Building Bazley's bound for ¹A₁, ³B₂ and ¹B₂ in LiHe₂H⁶⁺ (centred triangle, R = 1.25 bohr)

Two electrons move in the continuum around fixed nuclei: He(1), He(2) and H form an equilateral triangle, at a distance R from Li at its centre, where R = 1.25. In atomic units Ĥ = h₁ + h₂ + 1/r₁₂, with h = −∇²/2 − 3/r_Li − 2/r_He(1) − 2/r_He(2) − 1/r_H. Energies omit the nuclear repulsion, 3/1.25 + 2·6/1.25 + 2·2/2.165 + 4/2.165 ≈ 15.695. The point group is C2v, with Li at (0, 0, 0.16), He(1) at (0, 1.08, −0.47), He(2) at (0, −1.08, −0.47) and H at (0, 0, 1.41). In each of the sectors ¹A₁ (totally symmetric), ³B₂ (transforming like y) and ¹B₂, the levels are E₀ ≤ E₁ ≤ …, with each multiplet counted once. Which configurations carry the lower bound on E₀?

Bounds are rounded outwards (lower ones down, upper ones up). Gaps and percentages come from the printed numbers.

The states of h below −1.57 are counted by the eigenvalues above 1 of its Birman–Schwinger kernel. Expanding that in 2024 Sturmians, with a bound on the rest, shows that eigenvalue number 29 is at most 0.972, so there are only 28: 12×a₁ + 7×b₂ + 6×b₁ + 3×a₂. Gaussian orbitals |i⟩ approximate those, and 2×b₁ + 4×a₁ + 2×b₂ + a₂ more, marked °, allow for correlation. Bounds on their residuals prove h ≥ Σ eᵢ|i⟩⟨i| − 1.57(1 − P), where P projects on all 37. These are the main ones used below, with their radius about the centre of charge, their mean inverse distance from each kind of centre (which shows where they sit) and their e:

orbital | √⟨r²⟩ | ⟨1/r_Li⟩ | ⟨1/r_He(1)⟩ | ⟨1/r_H⟩ | e
1a₁ | 0.599 | 2.96 | 0.83 | 0.78 | −8.538
1b₂ | 1.23 | 0.92 | 1.33 | 0.52 | −5.732
2a₁ | 1.26 | 1.11 | 1.26 | 0.56 | −5.436
3a₁ | 1.42 | 1.07 | 0.64 | 1.21 | −4.372
4a₁ | 1.6 | 0.77 | 0.76 | 0.65 | −3.451
2b₂ | 1.5 | 0.84 | 0.76 | 0.69 | −3.425
3b₂ | 2.3 | 0.61 | 0.60 | 0.44 | −2.728
7a₁ | 2.6 | 0.59 | 0.46 | 0.55 | −2.351
7b₂ | 3.7 | 0.39 | 0.37 | 0.32 | −1.635
13a₁° | 2.0 | 1.71 | 0.67 | 0.78 | −1.217
8b₂° | 2.1 | 1.08 | 1.06 | 0.51 | −0.872
15a₁° | 2.0 | 1.26 | 1.04 | 0.63 | −0.732

Without repulsion a configuration has its bare energy, the sum of its e. A state with an electron outside P is only known to lie above −8.538 − 1.57 = −10.108, a ceiling on every bound from these orbitals. Bazley's projection restores part of the repulsion: by Cauchy–Schwarz, 1/r₁₂ is at least the operator that is (Q r₁₂ Q)⁻¹ on a set Q of configurations and 0 elsewhere, so that replacement lowers every level. A bound is set either by an eigenvalue of the matrix inside Q or by something left outside. Q starts from the lowest configuration. Each later step adds the lowest one outside if that holds the bound down, and otherwise the one that gains most at that step. The first few give a certificate: with their bare energies D on a diagonal and a rounded matrix M ≥ Q r₁₂ Q, completing squares in D + M⁻¹ − x leaves as many negative ones as there are eigenvalues below x. That is done with the exact M⁻¹ and shown rounded, without terms under 0.0005, and rounding M and x can leave it a little below the table's row for the same configurations. The conclusions use each table's last row, and not these short certificates.

¹A₁ has 16·17/2 (a₁⊗a₁) + 9·10/2 (b₂⊗b₂) + 8·9/2 (b₁⊗b₁) + 4·5/2 (a₂⊗a₂) = 227 configurations. From above, 256 correlated Gaussians give −15.3867, which leaves 1.6893 to recover from bare (1a₁)².

added to Q | its bare energy | bound set by | E₀ ≥ | recovered
(1a₁)² | −8.538 − 8.538 = −17.076 | Q's matrix | −15.732 | 79.6%
1a₁ 2a₁ | −8.538 − 5.436 = −13.974 | Q's matrix | −15.692 | 81.9%
1a₁ 3a₁ | −8.538 − 4.372 = −12.910 | Q's matrix | −15.662 | 83.7%
1a₁ 13a₁° | −8.538 − 1.217 = −9.755 | Q's matrix | −15.653 | 84.2%
1a₁ 7a₁ | −8.538 − 2.351 = −10.889 | Q's matrix | −15.640 | 85.0%
1a₁ 15a₁° | −8.538 − 0.732 = −9.270 | Q's matrix | −15.633 | 85.4%
1a₁ 4a₁ | −8.538 − 3.451 = −11.989 | Q's matrix | −15.626 | 85.8%
all 227 |  | Q's matrix | −15.520 | 92.1%

For the first three, with x = −15.665:

rows of M | rows of M⁻¹, to four decimals | diagonal of D + M⁻¹ − x
0.745  −0.198  −0.173 | 1.4387  0.2119  0.1728 | 0.0277
−0.198  1.270  0.091 | 0.2119  0.8225  −0.0287 | 2.5135
−0.173  0.091  1.329 | 0.1728  −0.0287  0.7769 | 3.5319

The quadratic form is about 3.532(v₃ + 0.049v₁ − 0.008v₂)² + 2.513(v₂ + 0.085v₁)² + 0.0012v₁². Outside Q nothing is below 1a₁ 4a₁ at −11.989, so E₀ ≥ −15.665, against the table's −15.662.

³B₂ has 16·9 (a₁⊗b₂) + 8·4 (b₁⊗a₂) = 176 configurations. From above, 256 correlated Gaussians give −13.4627, which leaves 0.8073 to recover from bare 1a₁ 1b₂.

added to Q | its bare energy | bound set by | E₀ ≥ | recovered
1a₁ 1b₂ | −8.538 − 5.732 = −14.270 | Q's matrix | −13.552 | 88.9%
1a₁ 3b₂ | −8.538 − 2.728 = −11.266 | Q's matrix | −13.540 | 90.4%
1b₂ 3a₁ | −5.732 − 4.372 = −10.104 | Q's matrix | −13.531 | 91.5%
1b₂ 2a₁ | −5.732 − 5.436 = −11.168 | Q's matrix | −13.524 | 92.4%
2a₁ 2b₂ | −5.436 − 3.425 = −8.861 | Q's matrix | −13.521 | 92.8%
1a₁ 2b₂ | −8.538 − 3.425 = −11.963 | Q's matrix | −13.517 | 93.3%
1a₁ 7b₂ | −8.538 − 1.635 = −10.173 | Q's matrix | −13.514 | 93.6%
all 176 |  | Q's matrix | −13.488 | 96.9%

For the first three, with x = −13.532:

rows of M | rows of M⁻¹, to four decimals | diagonal of D + M⁻¹ − x
1.393  −0.247  −0.202 | 0.7432  0.0818  0.0743 | 0.0052
−0.247  2.193  0.055 | 0.0818  0.4653  −0.0046 | 2.7313
−0.202  0.055  1.959 | 0.0743  −0.0046  0.5183 | 3.9463

The quadratic form is about 3.946(v₃ + 0.019v₁ − 0.001v₂)² + 2.731(v₂ + 0.030v₁)² + 0.0013v₁². Outside Q nothing is below 1a₁ 2b₂ at −11.963, so E₀ ≥ −13.532, against the table's −13.531.

¹B₂ has 16·9 (a₁⊗b₂) + 8·4 (b₁⊗a₂) = 176 configurations. From above, 256 correlated Gaussians give −13.3182, which leaves 0.9518 to recover from bare 1a₁ 1b₂.

added to Q | its bare energy | bound set by | E₀ ≥ | recovered
1a₁ 1b₂ | −8.538 − 5.732 = −14.270 | Q's matrix | −13.458 | 85.3%
1a₁ 3b₂ | −8.538 − 2.728 = −11.266 | Q's matrix | −13.435 | 87.7%
1b₂ 2a₁ | −5.732 − 5.436 = −11.168 | Q's matrix | −13.423 | 89.0%
1a₁ 2b₂ | −8.538 − 3.425 = −11.963 | Q's matrix | −13.414 | 89.9%
1a₁ 7b₂ | −8.538 − 1.635 = −10.173 | Q's matrix | −13.407 | 90.7%
1a₁ 8b₂° | −8.538 − 0.872 = −9.410 | Q's matrix | −13.396 | 91.8%
1b₂ 4a₁ | −5.732 − 3.451 = −9.183 | Q's matrix | −13.392 | 92.2%
all 176 |  | Q's matrix | −13.366 | 95.0%

For the first three, with x = −13.424:

rows of M | rows of M⁻¹, to four decimals | diagonal of D + M⁻¹ − x
1.232  −0.300  −0.170 | 0.8577  0.1158  0.1287 | 0.0117
−0.300  2.171  0.045 | 0.1158  0.4767  −0.0016 | 2.6347
−0.170  0.045  1.092 | 0.1287  −0.0016  0.9359 | 3.1919

The quadratic form is about 3.192(v₃ + 0.040v₁ − 0.001v₂)² + 2.635(v₂ + 0.044v₁)² + 0.0014v₁². Outside Q nothing is below 1a₁ 2b₂ at −11.963, so E₀ ≥ −13.424, against the table's −13.423.

Taking out of the full Q every configuration with an orbital of one symmetry lowers the bounds by:

orbitals | ¹A₁ | ³B₂ | ¹B₂
a₁ | 1.556 (to bare (1a₁)²) | 0.782 (to bare 1a₁ 1b₂) | 0.904 (to bare 1a₁ 1b₂)
b₂ | 0.021 | 0.782 (to bare 1a₁ 1b₂) | 0.904 (to bare 1a₁ 1b₂)
b₁ | 0.020 | 0.003 | 0.008
a₂ | 0.001 | 0.003 | 0.008

The full bounds took 41 s. In the vector that attains each (uncertified), the slack comes from the projected repulsion and from replacing h by e. Those two parts reach from the unrounded bound up to that vector's own true energy, and so need not add up to the gap to the Gaussians' upper bound. That gap is also given relative to the ionization energy (the ion's ground energy, from a separate trial function, less this level's upper bound: −8.534 + 15.386 = 6.852 for ¹A₁, −8.534 + 13.462 = 4.928 for ³B₂, −8.534 + 13.318 = 4.784 for ¹B₂).

sector | leading weights | true − projected repulsion | ⟨h₁ + h₂⟩ − bare | gap
¹A₁ | (1a₁)² 0.979, 1a₁ 2a₁ 0.012, 1a₁ 3a₁ 0.0048 | 1.6135 − 1.4708 = 0.1427 | 0.0106 | 0.1333 (1.9%)
³B₂ | 1a₁ 1b₂ 0.995, 1a₁ 3b₂ 0.0016, 1a₁ 2b₂ 0.00080 | 0.7815 − 0.7665 = 0.0150 | 0.0115 | 0.0253 (0.51%)
¹B₂ | 1a₁ 1b₂ 0.989, 1a₁ 3b₂ 0.0040, 1a₁ 2b₂ 0.0031 | 0.9140 − 0.8704 = 0.0436 | 0.0122 | 0.0478 (1.0%)